Ising model on the rhombohedral lattice of chains, with J₁, J₂, J₃, J₅ and h

The infinite rhombohedral lattice of chains consists of the integer points (x, y, z) with x − y ≡ z mod 3, with metric R² = 10x² + 10xy + 10y² + z². Each site has a spin σ = ±1, and H = Σ J σᵢσⱼ − Σ h σᵢ, counting each pair once, with couplings labelled by symmetry class.

class | R² | example | pairs per site
1 | 9 | (0,0,0) to (0,0,3) | 1
2 | 11 | (0,0,0) to (1,0,1) | 3
3 | 14 | (0,0,0) to (0,1,2) | 3
5 | 30 | (0,0,0) to (1,1,0) | 3

Bound the ground-state energy per site, E₀, for (J₁, J₂, J₃, J₅, h) = (6, −2, 4, −2, 21), (3, 1, −1, 2, 16), (10, −2, 3, −1, 5) and (6, 1, 1, 6, 16).

With spatial averages M = ⟨σ⟩ and C = ⟨σᵢσⱼ⟩, the energy per site is E = J₁C₁ + 3J₂C₂ + 3J₃C₃ + 3J₅C₅ − hM. An inequality that holds in every state of a small cluster can be averaged over all the cluster's symmetry images. That makes it a linear constraint on these moments in any configuration, periodic or not. Below, a, b, c, … are the values on a cluster's sites, in order, and brackets give the classes of their pairs. Each step adds a constraint that the last optimum violates, and minimizes E again. The steps were picked from a wider search, with the final certificate known.

For (6, −2, 4, −2, 21), E = −21M + 6C₁ − 6C₂ + 12C₃ − 6C₅. Term by term, E ≥ −51 at the moments (M, C₁, C₂, C₃, C₅) = (1, −1, 1, −1, 1).
On the pair a (0,0,0), b (0,1,2) [in class 3], L₁ = ⟨(1−a)(1−b)⟩ = 1 − 2M + C₃ ≥ 0. It was −2 at the last optimum; now linear programming gives E ≥ −30 at (0, −1, 1, −1, 1).
On the triangle a (0,0,0), b (1,0,1), c (0,1,2) [ab, bc in class 2; ac in 3], ⟨(a−b+c)²⟩ = 3 − 4C₂ + 2C₃ ≥ 1, as the sum is odd, so L₂ = 1 − 2C₂ + C₃ ≥ 0. It was −2; now E ≥ −27 at (1, −1, 1, 1, 1).
On (0,0,0), (0,0,3) [in class 1], L₃ = ⟨(1−a)(1−b)⟩ = 1 − 2M + C₁ ≥ 0. It was −2; now E ≥ −24 at (0, −1, 0, −1, 1).
On (0,0,0), (1,0,1), (0,0,3) [ac in 1; ab in 2; bc in 3], (a+b+c)² ≥ 1 gives L₄ = 1 + C₁ + C₂ + C₃ ≥ 0. It was −1; now E ≥ −111/5 at (1/5, −3/5, 1/5, −3/5, 1).
The certificate is E + 111/5 = (63/10)L₁ + (39/10)L₂ + (21/5)L₃ + (9/5)L₄ + 6(1 − C₅), in which no term is negative. From above, a search of periodic cells suggests σ = −1 only where z ≡ 0, 1 mod 5 (5-site cell). Per cell 4 of 5, 6 of 15, 12 of 15 and 0 of 15 pairs are antiparallel, which matches the optimum, so E₀ = −111/5.
Relative to the ordering energy (a uniformly random configuration’s energy minus this one’s), 111/5, the gap went 130%, 35%, 22%, 8.1%, 0, and dropping one constraint reopens it to 49% (L₁), 35% (L₂), 22% (L₃) or 8.1% (L₄). For general couplings the multipliers are (6J₂ + 12J₃ + 3h − 6J₁)/10 on L₁, (2J₁ − 12J₂ + 6J₃ − h)/10 on L₂, (3J₁ − 3J₂ − 6J₃ + h)/5 on L₃, (2J₁ + 3J₂ + 6J₃ − h)/5 on L₄ and −3J₅ on (1 − C₅). Varying h alone, the proof holds for 0 ≤ h ≤ 30. Above 30 the structure is beaten by σ = +1 everywhere, with moments (1, 1, 1, 1, 1).

For (3, 1, −1, 2, 16), E = −16M + 3C₁ + 3C₂ − 3C₃ + 6C₅. With L₁ to L₄, E ≥ −25 at (1, 1, −1, 1, −1).
On (0,0,0), (1,1,0) [in class 5], L₅ = ⟨(1−a)(1−b)⟩ = 1 − 2M + C₅ ≥ 0. It was −2; now E ≥ −15 at (0, −1, −1, 1, −1).
On (0,0,0), (1,1,0), (0,1,2) [ac, bc in 3; ab in 5], (a+b−c)² ≥ 1 gives L₆ = 1 − 2C₃ + C₅ ≥ 0. It was −2; now E ≥ −13 at (1, 1, −1, 1, 1).
On (0,0,0), (1,0,1) [in class 2], L₇ = ⟨(1−a)(1−b)⟩ = 1 − 2M + C₂ ≥ 0. It was −2; now E ≥ −11 at (1/5, −3/5, −3/5, 1/5, −3/5).
On (2,−1,0), (0,0,0), (1,1,0) [all pairs in class 5], (a+b+c)² ≥ 1 gives L₈ = 1 + 3C₅ ≥ 0. It was −4/5; now E ≥ −31/3 at (1/3, −1/3, −1/3, 1/3, −1/3).
On the tetrahedron a (2,−1,0), b (0,0,0), c (1,1,0), d (1,0,1) [ad, bd, cd in 2; ab, ac, bc in 5], ⟨(a+b+c+d−1)²⟩ = 5 − 8M + 6C₂ + 6C₅ ≥ 1, so L₉ = 2 − 4M + 3C₂ + 3C₅ ≥ 0. It was −4/3; now E ≥ −19/2 at (1/2, 0, 0, 1/2, 0).
On the tetrahedron a (0,0,0), b (1,1,0), c (−1,2,0), d (0,1,2) [ad, bd, cd in 3; ab, ac, bc in 5], ⟨(a+b+c−d−1)²⟩ = 5 − 4M − 6C₃ + 6C₅ ≥ 1, so L₁₀ = 2 − 2M − 3C₃ + 3C₅ ≥ 0. It was −1/2; now E ≥ −9 at (1/2, 0, 0, 1/3, 0).
The certificate is E + 9 = 3L₃ + (3/2)L₅ + (3/2)L₇ + (1/2)L₉ + L₁₀. Take σ = −1 only where y + 2z ≡ 0 mod 4 (4-site cell). Per cell 2 of 4, 6 of 12, 4 of 12 and 6 of 12 pairs are antiparallel, which matches the optimum, so E₀ = −9.
Relative to the ordering energy, 9, the gap went 178%, 67%, 44%, 22%, 15%, 5.6%, 0, and dropping one constraint reopens it to 44% (L₃), 4.4% (L₅), 22% (L₇), 7.4% (L₉) or 5.6% (L₁₀). The simpler choice of σ = +1 everywhere has moments (1, 1, 1, 1, 1), so the certificate's nonzero term is L₉ = 4, and it lies (1/2)·4 = 2 above the lower bound.

For (10, −2, 3, −1, 5), E = −5M + 10C₁ − 6C₂ + 9C₃ − 3C₅. With L₁ to L₁₀, E ≥ −18 at (0, −1, 1/3, −1/3, 1).
The certificate is E + 18 = 5L₂ + (5/2)L₃ + 4L₄ + (7/2)(1 + C₁) + 3(1 − C₅). Take σ = −1 only where z ≡ 0, 1, 2 mod 6 (6-site cell). Per cell 6 of 6, 6 of 18, 12 of 18 and 0 of 18 pairs are antiparallel, which matches the optimum, so E₀ = −18.
Relative to the ordering energy, 18, dropping one constraint reopens the gap to 56% (L₂), 9.3% (L₃) or 22% (L₄). As C₃ = −1/3 + (1/3)L₂ + (2/3)L₄ − (2/3)(1 + C₁), any configuration within ε of E₀ has −1/3 − (4/21)ε ≤ C₃ ≤ −1/3 + (1/6)ε.

For (6, 1, 1, 6, 16), E = −16M + 6C₁ + 3C₂ + 3C₃ + 18C₅. With L₁ to L₁₀, E ≥ −29/2 at (1/4, −1/2, 0, −1/2, −1/3).
On the sites of L₆, (a+b+c)² ≥ 1 gives L₁₁ = 1 + 2C₃ + C₅ ≥ 0. It was −1/3; now E ≥ −14 at (1/3, −1/3, 1/9, −1/3, −1/3).
On a (1,0,−2), b (2,0,−1), c (2,−1,0), d (0,0,0), e (3,0,0), f (1,1,0), g (1,0,1), k (1,−1,2), l (2,0,2), m (0,1,2), add these lines, whose means follow the arrows:
  −6(d + e) − 9(a + b + c + f + g + l) → −66M
  7ag + 6bl → 13C₁
  3(ab + bc + be + bf + cg + dg + fg) + 2gl − (gk + gm) → 21C₂
  3(ac + ad + af + bg + cl + el + fl) → 21C₃
  3(cd + ce + cf + df + ef) + kl + km + lm → 18C₅
  2al − (ak + am) → 0, in a further class 4, with R² = 26
Over 2¹⁰ states the least sum is −29, so L₁₂ = 29 − 66M + 13C₁ + 21C₂ + 21C₃ + 18C₅ ≥ 0. It was −8; now E ≥ −542/41 at (5/41, −31/41, −7/41, −3/41, −1/3).
On a (0,1,−1), b (0,0,0), c (1,1,0), d (−1,2,0), e (0,−1,1), f (1,0,1), g (−1,1,1), k (0,2,1), l (0,1,2), m (0,0,3), o (1,1,3), p (−1,2,3), add:
  −(c + d + o + p) − 2(a + b + e + k + l + m) − 3(f + g) → −22M
  2al + bm + co + dp → 5C₁
  ab + ac + ad + be + bf + bg + cf + ck + dg + dk + fl + gl + kl → 13C₂
  af + ag + ak + bl + cl + dl + em + fm + fo + gm + gp + ko + kp → 13C₃
  bc + bd + cd + ef + eg + fg + fk + gk + mo + mp + op → 11C₅
Over 2¹² states the least sum is −12, so L₁₃ = 12 − 22M + 5C₁ + 13C₂ + 13C₃ + 11C₅ ≥ 0. It was −160/123; now E ≥ −874/67 at (15/67, −37/67, −7/201, −1/67, −1/3).
The certificate is E + 874/67 = (305/67)L₃ + (345/67)L₈ + (4/67)L₁₂ + (9/67)L₁₃. Take σ = −1 only where x + y + 3z ≡ 0, 2, 5 mod 8 (8-site cell). Per cell 6 of 8, 12 of 24, 12 of 24 and 16 of 24 pairs are antiparallel, and the moments are (1/4, −1/2, 0, 0, −1/3), so −874/67 ≤ E₀ ≤ −13. The gap, (9/67)·(1/3) = 3/67, comes from L₁₃ = 1/3. The search did not close it.
Relative to the ordering energy, 13, the gap went 12%, 7.7%, 1.7%, 0.34%, and dropping one constraint widens it to 20% (L₃), 51% (L₈), 1.4% (L₁₂) or 1.7% (L₁₃). The simpler choice of σ = −1 only where 2x + z ≡ 0, 1 mod 6 (6-site cell) has moments (1/3, −1/3, 1/9, 1/9, −1/3), so the certificate's nonzero terms are L₁₂ = 4/3 and L₁₃ = 20/9, and it lies (4/67)·(4/3) + (9/67)·(20/9) = 76/201 above the lower bound.

The searches whose results were kept took 2 s.